The equation of state of the Hubbard model on the square tube

Spin-½ electrons move on an infinite one-dimensional lattice with sites A, B, C and D in each cell. Each cell's bonds, with the far end's cell offset in brackets, are of two types:
  α (legs): A–A(1), B–B(1), C–C(1), D–D(1), with t = 1
  β (rungs): A–B, A–D, B–C, C–D, with t = 1.5
Each site has four bonds.

  H = −Σ_bonds t T_ij + Σ_sites U d_i,

with T_ij = Σ_σ (c†_iσ c_jσ + h.c.), n_i = n_i↑ + n_i↓ and d_i = n_i↑ n_i↓. Here U = 4. Let e(n) be the ground-state energy per site at n electrons per site. What do bounds on it prove about the chemical potential, the charge gap at n = 1 and phase separation?

Bounds are rounded outwards (lower ones down, upper ones up), the lines' intercepts down and trial values Φ up; a tiny safety margin can shift even round values. Percentages come from the printed numbers.

Lower bounds come from Anderson's argument. In a symmetry-averaged state equivalent terms have equal means, so one cell of H − μ Σ n_i has the same mean as any cluster operator h with the same total coefficient for each type of term. That mean is at least the lowest level of h over all particle numbers. All sites are equivalent. The coefficients are optimized on the sites A0 B0 C0 B1, and then on A0 B0 A1 B1 C1 D1 A2 B2, there with T_ij and S_i·S_j allowed on further pairs (S_i the spin at i), in 4 s a point. Sites are named by position, so B1 is site B of cell 1. Upper bounds are from matrix-product states of bond dimension up to 56. The gap between the two is given relative to the energy that the upper bound gains over uncorrelated sites, filled at random so as to minimize just the on-site terms.

At n = 1, with sites numbered from 1 as listed, the coefficients on four sites, at μ = 2, round to
  h = −4 T_24 − 6(T_12 + T_23)/2 + 16 d_2 − 8 n_2.
With 0, 1, 2, … electrons the lowest levels are about 0.00, −11.07, −16.329, −16.329, −16.329, −16.329, −16.329, −11.07, 0.00. The proved minimum gives e ≥ [−16.3289 + 2 × 4]/4 ≥ −2.083.

The table's other lower bounds, including all those on 8 sites, come from separate certificates that are not shown. Unless stated otherwise, what follows uses the better lower bound in each row. Each certificate holds at every density, as a line of slope μ below e(n).
n | lower bound, 4 sites | lower bound, 8 sites | upper bound | uncorrelated sites | gap | the better bound's line
1/8 | −0.626 | −0.626 | −0.589 | 0 | 6.3% | −0.001 − 5n
1/4 | −1.251 | −1.204 | −1.023 | 0 | 18% | −0.082 − 4.491n
3/8 | −1.777 | −1.461 | −1.251 | 0 | 17% | −0.915 − 1.457n
1/2 | −2.299 | −1.615 | −1.389 | 0 | 16% | −1.057 − 1.116n
5/8 | −2.391 | −1.731 | −1.468 | 0 | 18% | −1.295 − 0.699n
3/4 | −2.378 | −1.769 | −1.490 | 0 | 19% | −1.823 + 0.072n
7/8 | −2.279 | −1.734 | −1.405 | 0 | 23% | −2.181 + 0.51n
1 | −2.083 | −1.636 | −1.268 | 0 | 29% | −4.002 + 2.366n
5/4 | −1.378 | −0.769 | −0.490 | 1.000 | 19% | −5.692 + 3.938n
Exactly, e(0) = 0 and e(2) = 4.

Since e is convex, its slopes on either side of n lie between those of any chords to a lower and a higher density. The best chords give:
  n = 1/8: μ ≥ (−0.626 − 0)/0.125 ≥ −5.01 and μ ≤ (−1.023 + 0.626)/0.125 ≤ −3.17
  n = 1/4: μ ≥ (−1.204 − 0)/0.25 ≥ −4.82 and μ ≤ (−1.389 + 1.204)/0.25 ≤ −0.74
  n = 3/8: μ ≥ (−1.461 + 0.589)/0.25 ≥ −3.49 and μ ≤ (−1.490 + 1.461)/0.375 ≤ −0.07
  n = 1/2: μ ≥ (−1.615 + 1.023)/0.25 ≥ −2.37 and μ ≤ (−1.490 + 1.615)/0.25 ≤ 0.50
  n = 5/8: μ ≥ (−1.731 + 1.023)/0.375 ≥ −1.89 and μ ≤ (−1.268 + 1.731)/0.375 ≤ 1.24
  n = 3/4: μ ≥ (−1.769 + 1.251)/0.375 ≥ −1.39 and μ ≤ (−1.268 + 1.769)/0.25 ≤ 2.01
  n = 7/8: μ ≥ (−1.734 + 1.389)/0.375 ≥ −0.92 and μ ≤ (−0.490 + 1.734)/0.375 ≤ 3.32
  n = 1: μ ≥ (−1.636 + 1.468)/0.375 ≥ −0.45 and μ ≤ (−0.490 + 1.636)/0.25 ≤ 4.59
  n = 5/4: μ ≥ (−0.769 + 1.268)/0.25 ≥ 1.99 and μ ≤ (4 + 0.769)/0.75 ≤ 6.36
The charge gap at n = 1, the jump of the slope, is at most 4.59 + 0.45 = 5.04. Chords cannot show that it is positive.

If two densities coexist, e is linear between them. That rules out these pairs, and any that enclose them:
  0 and 3/8: mixed with weights 2/3 and 1/3, they have energy at least −0.487, but e(1/8) ≤ −0.589;
  1/8 and 1/2: mixed with weights 2/3 and 1/3, they have energy at least −0.956, but e(1/4) ≤ −1.023;
  1/4 and 1: mixed with weights 1/2 and 1/2, they have energy at least −1.420, but e(5/8) ≤ −1.468;
  5/8 and 5/4: mixed with weights 2/5 and 3/5, they have energy at least −1.154, but e(1) ≤ −1.268;
  1 and 2: mixed with weights 3/4 and 1/4, they have energy at least −0.227, but e(5/4) ≤ −0.490.

At a given μ the density minimizes e − μn. A line a + sn and a trial value Φ of e − μn then require a + (s − μ)n ≤ Φ.
  At μ = −3 the state with n = 1/4 reaches −0.273, so n ≥ (−0.273 + 0.001)/(−5 + 3) ≥ 0.13 and n ≤ (−0.273 + 0.915)/(−1.457 + 3) ≤ 0.42.
  At μ = −1.5 the state with n = 3/8 reaches −0.688, so n ≥ (−0.688 + 0.082)/(−4.491 + 1.5) ≥ 0.20 and n ≤ (−0.688 + 1.823)/(0.072 + 1.5) ≤ 0.73.
  At μ = 0.5 the state with n = 3/4 reaches −1.865, so n ≥ (−1.865 + 1.057)/(−1.116 − 0.5) ≥ 0.50 and n ≤ (−1.865 + 5.692)/(3.938 − 0.5) ≤ 1.12.
  At μ = 2 the state with n = 1 reaches −3.268, so n ≥ (−3.268 + 1.823)/(0.072 − 2) ≥ 0.74 and n ≤ (−3.268 + 5.692)/(3.938 − 2) ≤ 1.26.